Completing the square for a quartic single well

(a) A particle on the line has H = −d²/dx² + V with V = x⁴ − x³ + 2x (ħ²/2m = 1). E₀ is its lowest energy. Bound E₀ from below by factorizing H, and from above by a trial state.
(b) As in (a), with V = x⁴ − x³ + 9x.

Bounds are rounded outwards (lower ones down, upper ones up). Gaps, and the percentages by which bounds miss, come from the rounded numbers as printed.

(a) For real W(x), integrating ‖ψ′ + Wψ‖² by parts gives H = A†A + U, with A = d/dx + W and U = V + W′ − W². As A†A ≥ 0, E₀ ≥ inf U, and a number lies under U if the difference can be written with no negative term.

With W = ax², U = (1 − a²)x⁴ − x³ + (2a + 2)x, and inf U is largest near a = −0.724. For W = −2x²/3,
  W′ = −4x/3 and W² = 4x⁴/9
  U = 5x⁴/9 − x³ + 2x/3
  U + 1/4 = 5x⁴/9 − x³ + 2x/3 + 1/4 = (5/9)(x² − 9x/10 − 1/2)² + (1/16)(x + 4/3)² + 31x²/720 ≥ 0
so E₀ ≥ −1/4 = −0.25.

With W = bx² + ax, U = (1 − b²)x⁴ − (2ab + 1)x³ − a²x² + (2b + 2)x + a, and inf U is largest near a = 0.462 and b = −0.933. For W = x/2 − 5x²/6,
  W′ = 1/2 − 5x/3 and W² = 25x⁴/36 − 5x³/6 + x²/4
  U = 11x⁴/36 − x³/6 − x²/4 + x/3 + 1/2
  U − 1/4 = 11x⁴/36 − x³/6 − x²/4 + x/3 + 1/4 = (11/36)(x² − 3x/11 − 3/4)² + (5/36)(x + 3/4)² + 37x²/792 ≥ 0
so E₀ ≥ 1/4 = 0.25.

With W = kx² + bx + a, U = (1 − k²)x⁴ − (2bk + 1)x³ − (2ak + b²)x² + (−2ab + 2k + 2)x + b − a², and inf U is largest near a = 0.414, b = 0.993 and k = −0.649. For W = −2x²/3 + x + 5/12,
  W′ = 1 − 4x/3 and W² = 4x⁴/9 − 4x³/3 + 4x²/9 + 5x/6 + 25/144
  U = 5x⁴/9 + x³/3 − 4x²/9 − x/6 + 119/144
  U − 11/16 = 5x⁴/9 + x³/3 − 4x²/9 − x/6 + 5/36 = (5/9)(x² + 3x/10 − 1/2)² + 11x²/180 ≥ 0
so E₀ ≥ 11/16 > 0.687.

Upper bound. The mean energy of any trial state is at least E₀. Take ψ = φ = e^(−3(x + 1/4)²/4), so that ψ′/φ = −3x/2 − 3/8. Averaging over the normalized φ², x is Gaussian with mean −1/4 and variance 1/3, so ⟨x⟩ = −1/4, ⟨x²⟩ = 19/48, ⟨x³⟩ = −17/64 and ⟨x⁴⟩ = 355/768. Then
  kinetic = ⟨9x²/4 + 9x/8 + 9/64⟩ = 57/64 − 9/32 + 9/64 = 3/4
  potential = ⟨x⁴ − x³ + 2x⟩ = 355/768 + 17/64 − 1/2 = 175/768
and E₀ ≤ 3/4 + 175/768 = 751/768 < 0.978.

A more flexible state does better. Take ψ = (1 + 3x/8)φ with φ = e^(−3(x + 1/2)²/4), so that ψ′/φ = −9x²/16 − 57x/32 − 3/8. Averaging over the normalized φ², x is Gaussian with mean −1/2 and variance 1/3, so ⟨x⟩ = −1/2, ⟨x²⟩ = 7/12, ⟨x³⟩ = −5/8, ⟨x⁴⟩ = 43/48, ⟨x⁵⟩ = −41/32 and ⟨x⁶⟩ = 1229/576. Then
  norm = ⟨9x²/64 + 3x/4 + 1⟩ = 21/256 − 3/8 + 1 = 181/256
  kinetic = ⟨81x⁴/256 + 513x³/256 + 3681x²/1024 + 171x/128 + 9/64⟩ = 1161/4096 − 2565/2048 + 8589/4096 − 171/256 + 9/64 = 615/1024
  potential = ⟨9x⁶/64 + 39x⁵/64 + x⁴/4 − 23x³/32 + 3x²/2 + 2x⟩ = 1229/4096 − 1599/2048 + 43/192 + 115/256 + 7/8 − 1 = 829/12288
and E₀ ≤ (615/1024 + 829/12288)/(181/256) = 8209/8688 < 0.945.

So 0.687 ≤ E₀ ≤ 0.945, a gap of 15% of the zero-point energy (1.76). Numerically (uncertified) E₀ ≈ 0.9038. On the same scale the lower bounds −0.250, 0.250 and 0.687 miss it by 66%, 37% and 12%, and the upper bounds 0.978 and 0.945 by 4.2% and 2.3%. In the numerical state, and for the last W, ⟨A†A⟩ makes up 30% of E₀ − 11/16 and ⟨U − 11/16⟩ the other 70%.

(b) With W = ax², U = (1 − a²)x⁴ − x³ + (2a + 9)x, and inf U is largest near a = −0.640. For W = −x²/2,
  W′ = −x and W² = x⁴/4
  U = 3x⁴/4 − x³ + 8x
  U + 51/8 = 3x⁴/4 − x³ + 8x + 51/8 = (3/4)(x² − 2x/3 − 2)² + (8/3)(x + 9/8)² ≥ 0
so E₀ ≥ −51/8 = −6.375.

With W = bx² + a, U = (1 − b²)x⁴ − x³ − 2abx² + (2b + 9)x − a², and inf U is largest near a = 0.978 and b = −0.958. For W = 9/10 − 9x²/10,
  W′ = −9x/5 and W² = 81x⁴/100 − 81x²/50 + 81/100
  U = 19x⁴/100 − x³ + 81x²/50 + 36x/5 − 81/100
  U + 21/4 = 19x⁴/100 − x³ + 81x²/50 + 36x/5 + 111/25 = (x + 1)²[(19/100)(x − 69/19)² + 141/95] + (1/5)(x + 3/2)² ≥ 0
so E₀ ≥ −21/4 = −5.25.

Upper bound. Take ψ = φ = e^(−3(x + 1)²/2), so that ψ′/φ = −3x − 3. Averaging over the normalized φ², x is Gaussian with mean −1 and variance 1/6, so ⟨x⟩ = −1, ⟨x²⟩ = 7/6, ⟨x³⟩ = −3/2 and ⟨x⁴⟩ = 25/12. Then
  kinetic = ⟨9x² + 18x + 9⟩ = 21/2 − 18 + 9 = 3/2
  potential = ⟨x⁴ − x³ + 9x⟩ = 25/12 + 3/2 − 9 = −65/12
and E₀ ≤ 3/2 − 65/12 = −47/12 < −3.916.

So −5.250 ≤ E₀ ≤ −3.916, a gap of 42% of the zero-point energy (3.15). Numerically (uncertified) E₀ ≈ −3.9580. On the same scale the lower bounds −6.375 and −5.250 miss it by 77% and 41%, and the upper by 1.3%. In the numerical state, and for the last W, ⟨A†A⟩ makes up 23% of E₀ + 21/4 and ⟨U + 21/4⟩ the other 77%.